A four-state model of the dipole moment μ_z of nitrogen dioxide, bounded by hand

Nitrogen dioxide, NO₂, lies in the yz plane, with z pointing from N along the bisector of its two equal bonds. It has N–O = 1.19 Å and ∠ONO = 135°. Take the Coulomb Hamiltonian Ĥ of 15 electrons (8 more are frozen) in 10 orbitals: 2b₂² 4a₁² 5a₁² 3b₂² 1b₁² 4b₂² 1a₂² 6a₁¹ of Hartree–Fock (ROHF) in cc-pVDZ, and the lowest 2 of the 3 virtual combinations closest to the STO-3G space. A is the dipole moment μ_z, Σqz over all charges q, about the centre of nuclear charge (in D).

Keep only the ROHF determinant Φ and the normalized parts 4b₂ 1a₂ → 6a₁ 2b₁ of ĤΦ, 5a₁ → 6a₁ of AΦ and 1a₂² → 2b₁² of ĤΦ. In that order, rounding defines a finite model. With rows separated by semicolons, the energy above Φ's, in 0.01 Eh, is
H = [0, 12, 0, 14; 12, 76, 18, 12; 0, 18, 39, 0; 14, 12, 0, 79],
and A = −0.776 + 0.1B, with
B = [0, 0, 14, 0; 0, 29, 0, 0; 14, 0, 7, 0; 0, 0, 0, 22].
Enclose ⟨B⟩ in the lowest eigenvector ψ of H, whose eigenvalue is E₀. Bounds are rounded outwards.

The bounds on s² and 2sΔ, and the second proof's energy U, are rounded up before they are used. Widths and the percentage come from the printed numbers.

Without its first row and column, H has Gershgorin discs that start at 76 − 18 − 12 = 46, 39 − 18 = 21 and 79 − 12 = 67. By interlacing, its second eigenvalue is at least β = 21. The discs of B give −14 ≤ B ≤ 29. A trial vector with mean energy U and variance σ² is within an angle of ψ whose sine s obeys s² ≤ σ²/(σ² + (β − U)²). If B has mean b and variance Δ² in it, splitting ψ along and across it gives b − 2sΔ − s²(b + 14) ≤ ⟨B⟩ ≤ b + 2sΔ + s²(29 − b).

Φ itself has U = b = 0, σ² = 12² + 14² = 340 and Δ² = 14² = 196. So s² ≤ 340/(340 + 21²) ≈ 0.436, 2sΔ ≤ 18.5, and ⟨B⟩ lies in [−25, 32].

First-order perturbation theory gives (1, −12/76, 0/39, −14/79), and 20 times that rounds to v = (20, −3, 0, −4). Then v·v = 425, Hv = (−92, −36, −54, −72) and Bv = (0, −87, 280, −88), so U = −1444/425 ≈ −3.3976, σ² = 17860/425 − U² ≈ 30.480, b = 613/425 ≈ 1.442 and Δ² = 93713/425 − b² ≈ 218.4. So s² ≤ 30.480/(30.480 + 24.398²) ≈ 0.0488, 2sΔ ≤ 6.53, and ⟨B⟩ lies in [−6, 10].

Correcting each entry but the first by its residual over H_ii − U gives (20, −3 + 46.2/79.4, 54/42.4, −4 + 85.6/82.4), and 5 times that rounds to v = (100, −12, 6, −15). Then v·v = 10405, Hv = (−354, 216, 18, 71) and Bv = (84, −348, 1442, −330), so U = −38949/10405 ≈ −3.74330, σ² = 177337/10405 − U² ≈ 3.0312, b = 26178/10405 ≈ 2.516 and Δ² = 2316424/10405 − b² ≈ 216.3. So s² ≤ 3.0312/(3.0312 + 24.743²) ≈ 0.00493, 2sΔ ≤ 2.07, and ⟨B⟩ lies in [0.3, 4.8].

A second proof needs no gap. If H + λB − L is positive, its mean in ψ gives λ⟨B⟩ ≥ L − E₀ ≥ L − U, with U = −3.743 from the last v. Each L is just under the lowest eigenvalue of H + λB, found numerically, at the best of 12 round λ of each sign. For λ = 0.1 and L = −3.573 that matrix is [3.573, 12, 1.4, 14; 12, 82.473, 18, 12; 1.4, 18, 43.273, 0; 14, 12, 0, 84.773]. Eliminating from the last row up, exactly but shown rounded, leaves [1.2609, 10.0182, 1.4; 10.0182, 80.7743, 18; 1.4, 18, 43.273], then [1.2156, 9.4359; 9.4359, 73.287], and finally 1.2156 − 9.4359²/73.287 ≈ 0.0008. All pivots are positive, so ⟨B⟩ ≥ (−3.573 + 3.743)/0.1 = 1.7.

For λ = −0.1 and L = −4.102 that matrix is [4.102, 12, −1.4, 14; 12, 77.202, 18, 12; −1.4, 18, 42.402, 0; 14, 12, 0, 80.902]. Eliminating from the last row up, exactly but shown rounded, leaves [1.6793, 9.9234, −1.4; 9.9234, 75.4221, 18; −1.4, 18, 42.402], then [1.6331, 10.5177; 10.5177, 67.7809], and finally 1.6331 − 10.5177²/67.7809 ≈ 0.001. All pivots are positive, so ⟨B⟩ ≤ (−4.102 + 3.743)/(−0.1) = 3.59.

The second proof's interval is 2.4 times narrower than the first proof's best. Together they put ⟨B⟩ in [1.7, 3.59], and this model's ⟨A⟩ in [−0.606, −0.417] D. Diagonalization (uncertified) gives E₀ = −3.779, a second eigenvalue of 31.5 against β = 21, and ⟨B⟩ = 2.638, of whose size the width is 72%. With all ²A₁ states of these orbitals, ⟨A⟩ would be −0.40; the bounds cover neither the truncation nor the rounding.